Consistent marginals for the spin-1 XX comb with a field along z

Each cell n ∈ ℤ has spins aₙ and bₙ of length 1 (ħ = 1), and

H = Σₙ [aˣₙaˣₙ₊₁ + aʸₙaʸₙ₊₁ + aˣₙbˣₙ + aʸₙbʸₙ − 2 (aᶻₙ + bᶻₙ)].

Bound the ground-state energy per cell, e, by requiring a cluster's density matrix to look translation invariant.

Gaps and percentages come from the printed, rounded numbers.

On the consecutive sites a₁, b₁, a₂, b₂, a₃ (written a₁…a₃), sharing each term equally among its copies gives

K = (1/2) (aˣ₁aˣ₂ + aʸ₁aʸ₂ + aˣ₂aˣ₃ + aʸ₂aʸ₃ + aˣ₁bˣ₁ + aʸ₁bʸ₁ + aˣ₂bˣ₂ + aʸ₂bʸ₂) − (2/3) (aᶻ₁ + aᶻ₂ + aᶻ₃) − bᶻ₁ − bᶻ₂,

whose translates add up to H. The lowest sectors of K begin at −4.116 for total Sᶻ = 3 (15 states), −4.20454 for 4 (5) and −4 for 5 (1). So e ≥ −4.2046 (bounds are verified and rounded outwards). Averaged over translations, the true state has the same reduced density matrix (marginal) on a₁b₁a₂ and a₂b₂a₃, and minimizing ⟨K⟩ under that condition raises the bound to −4.1455. To see what matters, each row below requires one more operator to have the same mean on all its copies in the cluster. Each was picked for its gain and simplicity, from up to 13 tried at that step.

operator | copies' means in the previous optimal density matrix | e ≥ | part of the full gain so far
aᶻₙ | 0.74, 0.54, 0.85 | −4.1455 | 100%

The multipliers of these conditions add terms that cancel between translates. Rounded, they give the certificate

K′ = 0.5 (aˣ₁aˣ₂ + aʸ₁aʸ₂) + 0.5 (aˣ₂aˣ₃ + aʸ₂aʸ₃) + 0.5 (aˣ₁bˣ₁ + aʸ₁bʸ₁) + 0.5 (aˣ₂bˣ₂ + aʸ₂bʸ₂) − 0.6 aᶻ₁ − aᶻ₂ − 0.4 aᶻ₃ − bᶻ₁ − bᶻ₂.

On |1, 1, 1, 1, 0⟩, |1, 1, 1, 0, 1⟩, |1, 1, 0, 1, 1⟩, |1, 0, 1, 1, 1⟩, |0, 1, 1, 1, 1⟩ the matrix is [[−3.6, 0, 0.5, 0, 0], [0, −3, 0.5, 0, 0], [0.5, 0.5, −3, 0, 0.5], [0, 0, 0, −3, 0.5], [0, 0, 0.5, 0.5, −3.4]]. The lowest sectors of K′ begin at −4.061 for total Sᶻ = 3, −4.1472 for 4 and −4 for 5. So e ≥ −4.1472. The last row's −4.1455 uses the multipliers before rounding, in a separate certificate.

On a₁…b₃, equal shares give −4.1728, and equal marginals on a₁…b₂ and a₂…b₃ give −4.1381.

operator | copies' means in the previous optimal density matrix | e ≥ | part of the full gain so far
aᶻₙ | 0.78, 0.57, 0.78 | −4.1381 | 100%

Rounded, the multipliers of these conditions give

K″ = 0.5 (aˣ₁aˣ₂ + aʸ₁aʸ₂) + 0.5 (aˣ₂aˣ₃ + aʸ₂aʸ₃) + (1/3) (aˣ₁bˣ₁ + aʸ₁bʸ₁) + (1/3) (aˣ₂bˣ₂ + aʸ₂bʸ₂) + (1/3) (aˣ₃bˣ₃ + aʸ₃bʸ₃) − 0.5 aᶻ₁ − aᶻ₂ − 0.5 aᶻ₃ − (2/3) bᶻ₁ − (2/3) bᶻ₂ − (2/3) bᶻ₃.

On |1, 1, 1, 1, 1, 0⟩, |1, 1, 1, 1, 0, 1⟩, |1, 1, 1, 0, 1, 1⟩, |1, 1, 0, 1, 1, 1⟩, |1, 0, 1, 1, 1, 1⟩, |0, 1, 1, 1, 1, 1⟩ the matrix is [[−10/3, 1/3, 0, 0, 0, 0], [1/3, −3.5, 0, 0.5, 0, 0], [0, 0, −10/3, 1/3, 0, 0], [0, 0.5, 1/3, −3, 0, 0.5], [0, 0, 0, 0, −10/3, 1/3], [0, 0, 0, 0.5, 1/3, −3.5]]. The lowest sectors of K″ begin at −4.079 for total Sᶻ = 4, −(11 + √2)/3 ≈ −4.1381 for 5 and −4 for 6. So e ≥ −4.1381.

Matrix-product states of bond dimension χ give e ≤ −4.077 (χ = 2) and −4.081 (χ = 4 to 32). The best product state found has −4.0481, so the correlation energy is about 0.0329. The table's three lower bounds impose no condition, equal means for the terms of H, and equal marginals. The gap from the third to −4.081 is given relative to the correlation energy.

best cluster tried of each length | states | no condition | terms of H | marginals | gap | time
a₁b₁a₂ | 27 | −4.247 | −4.225 | −4.225 | 438% | 0.4 s
a₁…b₂ | 81 | −4.208 | −4.208 | −4.208 | 386% | 0.07 s
a₁…a₃ | 243 | −4.2046 | −4.1455 | −4.1455 | 196% | 0.2 s
a₁…b₃ | 729 | −4.1728 | −4.1381 | −4.1381 | 174% | 0.9 s

Hence −4.1381 ≤ e ≤ −4.081. On a₁…b₃, operators outside H add nothing to the digits of −4.1381.

uncertified mean | optimum on 5 spins | on 6 | trial state
aˣₙaˣₙ₊₁ + aʸₙaʸₙ₊₁ | −0.592 | −0.569 | −0.502
aˣₙbˣₙ + aʸₙbʸₙ | −0.258 | −0.236 | −0.244
aᶻₙ | 0.704 | 0.715 | 0.725
bᶻₙ | 0.944 | 0.951 | 0.943

The optimum has entropy under 0.01 bits on a₁…a₃ but 0.94 on a₁b₁a₂, a drop that no translation-invariant state can have. On a₁…b₃ the drop is 0.92 bits.

With coefficient g on O = aᶻₙ + bᶻₙ, equal marginals within a₁…b₃ and freshly optimized trial states with χ ≤ 16 give:

g | e ≥ | e ≤ | product state | gap | ⟨O⟩ at the optimum | in the trial state
−0.5 | −2.390 | −2.326 | −2.161 | 39% | 0.667 | 0.573
−1 | −2.801 | −2.727 | −2.598 | 57% | 1.000 | 1.013
−2 | −4.1381 | −4.081 | −4.0481 | 174% | 1.667 | 1.668
−3 | −6.000001 | −5.999999 | −6.000000 | too little correlation energy | 2.000 | 2.000
−4 | −8.000001 | −7.999999 | −8.000000 | too little correlation energy | 2.000 | 2.000